Boundary terms in a cluster bound for the Hubbard model on a two-dimensional net with triangles, four-rings and four sites per cell at n = 1

Spin-½ electrons move on an infinite two-dimensional lattice with sites A, B, C and D in each cell. Each cell's bonds, with the far end's cell offset in brackets, are of five types:
  α: A–B, B–D
  β: A–D
  γ: B–B(0,1)
  δ: B–C(0,1), B–C(1,1)
  ζ: C–C(0,1)
Coordination numbers are 2 for A and D, 6 for B, and 4 for C.

  H = −Σ_bonds t T_ij + Σ_sites U d_i,

with T_ij = Σ_σ (c†_iσ c_jσ + h.c.), n_i = n_i↑ + n_i↓ and d_i = n_i↑ n_i↓. Here t = 1 and U = 10. There is n = 1 electron per site, and e is the ground-state energy per site.

Take the clusters I = A00 B00 D00 B01 C01 and II = A00 B00 C00 D00 C01, with sites numbered 1 to 5 in that order. Sites are named by position, so B10 is site B of cell (1,0). Which equalities between the means of equivalent operators raise their lower bound on e most, starting from equal weights?

Bounds are rounded outwards (lower ones down, upper ones up). Gaps and percentages come from the printed numbers.

Averaging a ground state over the lattice's symmetries keeps its energy and gives equivalent terms equal means. The equivalent sites are A ~ D. So if a cluster operator h has the same total coefficient, for each type of term, as one cell of H − μ Σ n_i, then 4e − 4μ = ⟨h⟩, which is at least the lowest level λ of h over all sectors of particle number and Sᶻ. Each bound has its own best μ, and a cluster's means refer to a mixture of the lowest states of h with the right density. Cluster I has the bonds α 12 23, β 13, γ 24, δ 25. Cluster II has the bonds α 12 24, β 14, δ 25, ζ 35. Equal weights on all their symmetric copies give
  h on I = −0.5(T_12 + T_13 + T_23) − (T_24 + T_25) + 5(d_1 + d_3) + (10/3)(d_2 + d_4 + d_5) − μ[0.5(n_1 + n_3) + (1/3)(n_2 + n_4 + n_5)],
  h on II = −0.5(T_12 + T_14 + T_24) − (T_25 + T_35) + 5(d_1 + d_4) + (10/3)(d_2 + d_3 + d_5) − μ[0.5(n_1 + n_4) + (1/3)(n_2 + n_3 + n_5)],
and, adding the two λ, e ≥ −0.8489 at μ ≈ 7.79. The largest sector has 100 states. Some of the means that should agree are (uncertified)
  d_2 in I 0.126, d_4 in I 0.073, d_2 in II 0.084;
  d_5 in I 0.073, d_3 in II 0.074, d_5 in II 0.125.

Upper bounds come from trial states. Uncorrelated sites, filled at random so as to minimize just the on-site terms, have energy 0. A Hartree–Fock state in a doubled cell (local spins up to 0.49, hardly any net spin) gives e ≤ −0.3007. Separate strips holding 19/21 of the bonds, in matrix-product states of bond dimension 120, give e ≤ −0.3208. A gap is the distance from a lower bound to −0.3208, relative to the energy 0.3208 gained over the uncorrelated sites.

If operators F and G are equivalent in the lattice, a multiple of F − G may be added to h, and the best one forces ⟨F⟩ = ⟨G⟩. Below, operators are averaged over the permutations generated by (1 3) in I, and by (1 4) in II. We write S_i for the spin at i and X_ij = Σ_σ (c†_iσ c_jσ + h.c.) n_i,−σ. For the five types of operator whose means disagree most, among simple ones on up to three orbitals, imposing just the most violated relation gives
  n_4 d_2 in I − n_2 d_4 in I, with mean 0.055: e ≥ −0.8371;
  d_2 in I − d_4 in I, with mean 0.053: e ≥ −0.8453;
  n_2 d_5 in II − n_2 d_5 in I, with mean 0.052: e ≥ −0.8410;
  n_3 d_5 in II − n_5 d_3 in II, with mean 0.051: e ≥ −0.8385;
  d_5 in II − d_5 in I, with mean 0.052: e ≥ −0.8455.
Each step below makes such trials and keeps the best, reoptimizing all coefficients. An arrow is a translation, and ~ another symmetry.
step | F | G | their sites | ⟨F⟩, ⟨G⟩ before | both after | lower bound | its rise as a share of the starting gap
1 | n_4 d_2 in I | n_2 d_4 in I | B01 B00 ~ B00 B01 | 0.068, 0.013 | 0.042 | −0.8371 | 2.2%
2 | X_25 in II | X_25 in I | B00 C01 → B00 C01 | 0.559, 0.422 | 0.469 | −0.8346 | 0.5%
3 | d_4 in I | d_2 in II | B01 → B00 | 0.119, 0.066 | 0.089 | −0.8270 | 1.4%
4 | X_21 in II | X_21 in I | B00 A00 → B00 A00 | 0.197, 0.096 | 0.131 | −0.8196 | 1.4%
5 | n_1 S_2·S_5 in II | n_1 S_2·S_5 in I | A00 B00 C01 → A00 B00 C01 | −0.281, −0.406 | −0.346 | −0.8151 | 0.9%
6 | n_3 d_5 in II | n_5 d_3 in II | C00 C01 ~ C01 C00 | 0.066, 0.014 | 0.036 | −0.8031 | 2.3%
7 | X_24 in I | X_42 in I | B00 B01 ~ B01 B00 | 0.670, 0.480 | 0.556 | −0.7968 | 1.2%
8 | X_52 in I | X_52 in II | C01 B00 → C01 B00 | 0.581, 0.448 | 0.496 | −0.7939 | 0.5%
9 | d_3 in II | d_5 in I | C00 → C01 | 0.118, 0.065 | 0.087 | −0.7831 | 2.0%

At step 9 the largest mismatch, 0.059 between X_35 in II and X_53 in II, would have gained 0.0004, against 0.0108 for the one kept. Steps 1, 2, 4, 5, 6, 7 and 8 bring in operators that h did not contain. Rounded to three decimals, the final certificate, at μ = 3.942, adds to h
  4.684(n_4 d_2 in I − n_2 d_4 in I) + 0.715(X_25 in II − X_25 in I) + 2.306(d_4 in I − d_2 in II) + 0.586(X_21 in II − X_21 in I) + 0.072(n_1 S_2·S_5 in II − n_1 S_2·S_5 in I) + 3.853(n_3 d_5 in II − n_5 d_3 in II) + 0.212(X_24 in I − X_42 in I) + 0.574(X_52 in I − X_52 in II) + 1.698(d_3 in II − d_5 in I).
With 0, 1, 2, … electrons the lowest levels are about 0.00, −3.15, −6.11, −7.80, −9.25, −9.489, −9.468, −8.58, −5.97, −2.45, 4.84 on I; 0.00, −3.05, −5.67, −7.66, −9.24, −9.411, −9.411, −8.79, −6.05, −2.52, 3.62 on II. The proved minima give e ≥ [−9.4889 − 9.4114 + 3.942 × 4]/4 ≥ −0.7831.

Optimizing the weights of H's terms imposes 13 relations and gives −0.7715. Whole families, with P_ij = c†_i↑ c†_i↓ c_j↓ c_j↑ + h.c., Y_ij = Σ_σ (c†_iσ c_jσ + h.c.)(n_i,−σ − n_j,−σ)², S_ij = ½ c†_i σ c_j + h.c. (σ being the Pauli matrices) and R_kij = c†_k↑ c†_k↓ (c_i↓ c_j↑ + c_j↓ c_i↑) + h.c., add to that:
family | more relations | lower bound | share of that gap closed
+ n_i n_j | 5 | −0.7690 | 0.6%
+ S_k·S_ij | 7 | −0.7692 | 0.5%
+ X_ij | 11 | −0.7694 | 0.5%
+ n_i d_j | 11 | −0.7696 | 0.4%
+ Y_ij | 5 | −0.7696 | 0.4%
+ d_k S_i·S_j | 7 | −0.7697 | 0.4%
+ n_k n_i n_j | 3 | −0.7704 | 0.2%
+ S_i·S_j | 5 | −0.7704 | 0.2%
+ n_k S_i·S_j | 7 | −0.7704 | 0.2%
+ d_k T_ij | 7 | −0.7705 | 0.2%
+ P_ij | 5 | −0.7707 | 0.2%
+ R_kij | 7 | −0.7709 | 0.1%
+ n_k T_ij | 7 | −0.7710 | 0.1%
+ T_ij | 2 | −0.7711 | 0.1%
+ the families on up to two orbitals together | 49 | −0.7678 | 0.8%
+ the families on up to three orbitals together | 94 | −0.7677 | 0.8%
The first eight families' largest mismatches at the optimized weights are n_2 n_3 in II 0.932 against n_4 n_5 in I 0.924; S_1·S_35 in I 0.104 against S_1·S_45 in II 0.055; X_51 in II −0.011 against X_51 in I −0.048; n_3 d_2 in II 0.063 against n_5 d_4 in I 0.058; Y_12 in II 0.177 against Y_12 in I 0.151; d_2 S_1·S_4 in II −0.063 against d_2 S_1·S_3 in I −0.067; n_1 n_2 n_3 in I 0.944 against n_1 n_2 n_4 in II 0.937; S_1·S_2 in II −0.002 against S_1·S_2 in I −0.005.
The family d_i d_j, with five relations, gains next to nothing alone and has no row. The last row took 9 s from a warm start, and the nine chosen relations reach 81% of its gain over their starting point.

The gap 0.4469 of the best bound splits among the terms of H by the difference of their uncertified means:
term | coefficient per site | mean in the bound | in the best trial state | part of the gap
d_i on A and D | 5 | 0.02087 | 0.01843 | −0.012
d_i on B | 2.5 | 0.10342 | 0.04545 | −0.145
d_i on C | 2.5 | 0.09525 | 0.03355 | −0.154
T_ij on α bonds | −0.5 | 0.21103 | 0.29573 | −0.042
T_ij on β bonds | −0.25 | 0.74053 | 0.49482 | 0.061
T_ij on γ bonds | −0.25 | 1.07102 | 0.25716 | 0.203
T_ij on δ bonds | −0.5 | 1.07980 | 0.40400 | 0.338
T_ij on ζ bonds | −0.25 | 1.08167 | 0.29027 | 0.198

Result: −0.7677 ≤ e ≤ −0.3208, a gap of 139%. The lower bound comes from adding the families on up to three orbitals together, by a separate certificate that is not shown. The best mean-field energy found, −0.3007, is too high by 0.0201 to 0.4670.